Blume–Capel model on the ABC-stacked kagome lattice, with J₁, J₂, J₃, h and D

The infinite ABC-stacked kagome lattice has sites (3,0,0), (1,1,0), (0,1,1), repeated with periods (2,0,1), (0,2,−1) and (−2,2,1), with metric R² = x² + xy + y² + 4z². Each site has a spin S = 0 or ±1, and H = Σ J SᵢSⱼ + Σ D Sᵢ² − Σ h Sᵢ, counting each pair once, with couplings labelled by symmetry class.

class | R² | example | pairs per site
1 | 3 | (3,0,0) to (1,1,0) | 2
2 | 5 | (1,1,0) to (0,1,1) | 2
3 | 8 | (−2,1,0) to (0,1,1) | 2

Bound the ground-state energy per site, E₀, for (J₁, J₂, J₃, h, D) = (4, 3, 2, 12, 8), (4, 2, 1, 4, 2) and (5, 1, 2, 21, 4).

With spatial averages M = ⟨S⟩, Q = ⟨S²⟩ and C = ⟨SᵢSⱼ⟩, the energy per site is E = 2J₁C₁ + 2J₂C₂ + 2J₃C₃ − hM + DQ. An inequality that holds in every state of a small cluster can be averaged over all the cluster's symmetry images. That makes it a linear constraint on these moments in any configuration, periodic or not. Below, a, b, c, … are the values on a cluster's sites, in order, and brackets give the classes of their pairs. Each step adds a constraint that the last optimum violates, and minimizes E again. The steps were picked from a wider search, with the final certificate known.

For (4, 3, 2, 12, 8), E = −12M + 8Q + 8C₁ + 6C₂ + 4C₃. Term by term, E ≥ −30 at the moments (M, Q, C₁, C₂, C₃) = (1, 0, −1, −1, −1).
On the site a (1,1,0), the integer N = a has ⟨N⟩ = M and ⟨N²⟩ = Q, so N(N−1) ≥ 0 gives L₁ = −M + Q ≥ 0. It was −1 at the last optimum; now linear programming gives E ≥ −22 at (1, 1, −1, −1, −1).
On (3,0,0), (1,1,0) [in class 1], (a+b)(a+b−1) ≥ 0 gives L₂ = −M + Q + C₁ ≥ 0. It was −1; now E ≥ −14 at (1, 1, 0, −1, −1).
On (−2,1,0), (0,1,1) [in class 3], (a+b)(a+b−1) ≥ 0 gives L₃ = −M + Q + C₃ ≥ 0. It was −1; now E ≥ −10 at (1, 1, 0, −1, 0).
On (1,1,0), (0,1,1) [in class 2], −a − b + ab ≥ −1 in all 3² states, so L₄ = 1 − 2M + C₂ ≥ 0. It was −2, but (0, 1, −1, −1, −1) still reaches −10.
On the right triangle a (2,−1,0), b (1,1,0), c (0,1,1) [ab in class 1; bc in 2; ac in 3], (a+b+c)(a+b+c−1) ≥ 0 gives L₅ = −3M + 3Q + 2C₁ + 2C₂ + 2C₃ ≥ 0. It was −3; now E ≥ −4 at (0, 1, −1, −1, 1/2).
On (2,−1,0), (3,0,0), (1,1,0) [all pairs in class 1], (a+b+c)(a+b+c−1) ≥ 0 gives L₆ = −M + Q + 2C₁ ≥ 0. It was −1; now E ≥ −2 at (1/2, 1/2, 0, 0, 0).
On the rectangle a (2,−1,0), b (1,1,0), c (1,−1,1), d (0,1,1) [ab, cd in 1; ac, bd in 2; ad, bc in 3], N = a+b+c+d has ⟨N⟩ = 4M and ⟨N²⟩ = 4Q + 4C₁ + 4C₂ + 4C₃, so (N−1)(N−2) ≥ 0 gives L₇ = 1 − 6M + 2Q + 2C₁ + 2C₂ + 2C₃ ≥ 0. It was −1, but (1/4, 1/4, 0, −1/2, 1/2) still reaches −2.
On (1,1,0), (0,1,1), (1,2,1) [bc in 1; ab, ac in 2], (a+b+c)(a+b+c−1) ≥ 0 gives L₈ = −3M + 3Q + 2C₁ + 4C₂ ≥ 0. It was −2; now E ≥ −1 at (1/4, 1/4, 0, 0, 0).
The certificate is E + 1 = L₅ + (3/2)L₆ + L₇ + (1/2)L₈, in which no term is negative. From above, a search of periodic cells suggests S = +1 at (1,−2,0), (1,1,0), (3,−2,1), (−1,3,1), (2,3,1), (2,1,2); otherwise S = 0, with periods (4,0,2), (0,4,−2), (−4,4,2) (24-site cell). Per cell SᵢSⱼ sums to 0 over 48, 0 over 48 and 0 over 48 pairs, which matches the optimum, so E₀ = −1.
Relative to the ordering energy (a uniformly random configuration’s energy minus this one’s), 16/3 + 1 = 19/3, the gap went 458%, 332%, 205%, 142%, 142%, 47%, 16%, 16%, 0, and dropping one constraint reopens it to 16% (L₅), 24% (L₆), 16% (L₇) or 16% (L₈). For general couplings the multipliers are (h + 3D − 4J₁ − 4J₂ − 4J₃)/4 on L₁, (4J₃ − h + D)/4 on L₅, (2J₁ − J₂ − J₃)/2 on L₆, (h − D)/4 on L₇ and (J₂ − J₃)/2 on L₈. Varying h alone, the proof holds for 12 ≤ h ≤ 16. Above 16 the structure is beaten by S = +1 where x + 2z ≡ 1 mod 4; otherwise S = 0 (6-site cell), with moments (1/3, 1/3, 0, 0, 1/6).

For (4, 2, 1, 4, 2), E = −4M + 2Q + 8C₁ + 4C₂ + 2C₃. With L₁ to L₈, E ≥ −8 at (−1, 1, −1, −1, −1).
On the sites of L₈, ab + ac + bc ≥ −1 in all 3³ states, so L₉ = 1 + C₁ + 2C₂ ≥ 0. It was −2; now E ≥ −24/5 at (−1/5, 1, −3/5, −1/5, −1).
On the sites of L₇, N = a+b+c+d has ⟨N⟩ = 4M and ⟨N²⟩ = 4Q + 4C₁ + 4C₂ + 4C₃, so N(N−1) ≥ 0 gives L₁₀ = −M + Q + C₁ + C₂ + C₃ ≥ 0. It was −3/5; now E ≥ −4 at (−1, 1, −1, 0, −1).
On the sites of L₆, ab + ac + bc ≥ −1 in all 3³ states, so L₁₁ = 1 + 3C₁ ≥ 0. It was −2; now E ≥ −19/6 at (1/4, 11/12, −1/3, −1/3, 0).
On the rectangle a (2,−1,0), b (1,1,0), c (1,−1,1), d (0,1,1), add these lines, whose means follow the arrows:
  −(a + b + c + d) → −4M
  ab + cd → 2C₁
  ac + bd → 2C₂
  ad + bc → 2C₃
Over 3⁴ states the least sum is −2, so L₁₂ = 1 − 2M + C₁ + C₂ + C₃ ≥ 0. It was −1/6; now E ≥ −3 at (1/6, 5/6, −1/3, −1/3, 0).
The certificate is E + 3 = L₆ + L₉ + L₁₀ + L₁₁ + L₁₂. Take S = 0 at (0,3,0), (0,1,1); S = −1 at (1,1,0), (−1,0,1), (3,1,1), (1,0,2); otherwise S = +1, with periods (4,−2,0), (0,2,2), (2,4,−1) (12-site cell). Per cell SᵢSⱼ sums to −8 over 24, −8 over 24 and 0 over 24 pairs, which matches the optimum, so E₀ = −3.
Relative to the ordering energy, 4/3 + 3 = 13/3, the gap went 115%, 42%, 23%, 3.8%, 0, and dropping one constraint reopens it to 3.8% (L₉), 7.7% (L₁₀), 23% (L₁₁) or 3.8% (L₁₂). Dropping just L₆ costs nothing. The simpler choice of S = −1 where x + 2z ≡ 1 mod 4; otherwise S = +1 (6-site cell) has moments (1/3, 1, −1/3, −1/3, 1/3), so the certificate's nonzero term is L₁₀ = 1/3, and it lies 1/3 above the lower bound.

For (5, 1, 2, 21, 4), E = −21M + 4Q + 10C₁ + 2C₂ + 4C₃. With L₁ to L₁₂, E ≥ −13 at (1, 1, 0, 1, 1/2).
On the sites of L₂, −a − b + ab ≥ −1 in all 3² states, so L₁₃ = 1 − 2M + C₁ ≥ 0. It was −1; now E ≥ −63/8 at (3/8, 7/8, −1/4, 1/2, −1/2).
On the sites of L₆, (a+b+c−1)(a+b+c−2) ≥ 0 gives L₁₄ = 2 − 9M + 3Q + 6C₁ ≥ 0. It was −1/4; now E ≥ −31/4 at (5/12, 11/12, −1/6, 1/2, −1/2).
On the sites of L₃, −a − b + ab ≥ −1 in all 3² states, so L₁₅ = 1 − 2M + C₃ ≥ 0. It was −1/3; now E ≥ −85/12 at (5/12, 11/12, −1/6, 1/6, −1/6).
On a (2,−1,0), b (3,0,0), c (1,1,0), d (1,−1,1), e (0,1,1), f (3,1,1), g (1,2,1), add:
  −3(e + g) − 4(a + b + d + f) − 12c → −34M
  4c² → 4Q
  4(ac + bc) + 2(de + fg) + eg → 13C₁
  2(ad + bf + ce + cg) → 8C₂
  4(cd + cf) + 2(ae + bg) → 12C₃
Over 3⁷ states the least sum is −13, so L₁₆ = 13 − 34M + 4Q + 13C₁ + 8C₂ + 12C₃ ≥ 0. It was −1/3; now E ≥ −7 at (4/9, 8/9, −1/9, 1/6, −1/9).
The certificate is E + 7 = (3/4)L₁₃ + L₁₄ + L₁₅ + (1/4)L₁₆. Take S = −1 at (0,1,1), (1,0,2); otherwise S = +1, with periods (2,2,0), (−2,4,0), (0,2,2) (6-site cell). Per cell SᵢSⱼ sums to −4 over 12, 4 over 12 and −4 over 12 pairs, and the moments are (1/3, 1, −1/3, 1/3, −1/3), so E₀ = −7.
Relative to the ordering energy, 8/3 + 7 = 29/3, the gap went 62%, 9.1%, 7.8%, 0.86%, 0, and dropping one constraint reopens it to 0.81% (L₁₃), 5.2% (L₁₄), 3.4% (L₁₅) or 0.86% (L₁₆). The simpler choice of S = −1 where y ≡ 0 mod 2; otherwise S = +1 (3-site cell) has moments (1/3, 1, −1/3, −1/3, 1), so the certificate's nonzero terms are L₁₅ = 4/3 and L₁₆ = 32/3, and it lies 4/3 + (1/4)·(32/3) = 4 above the lower bound.

The searches whose results were kept took 0.6 s.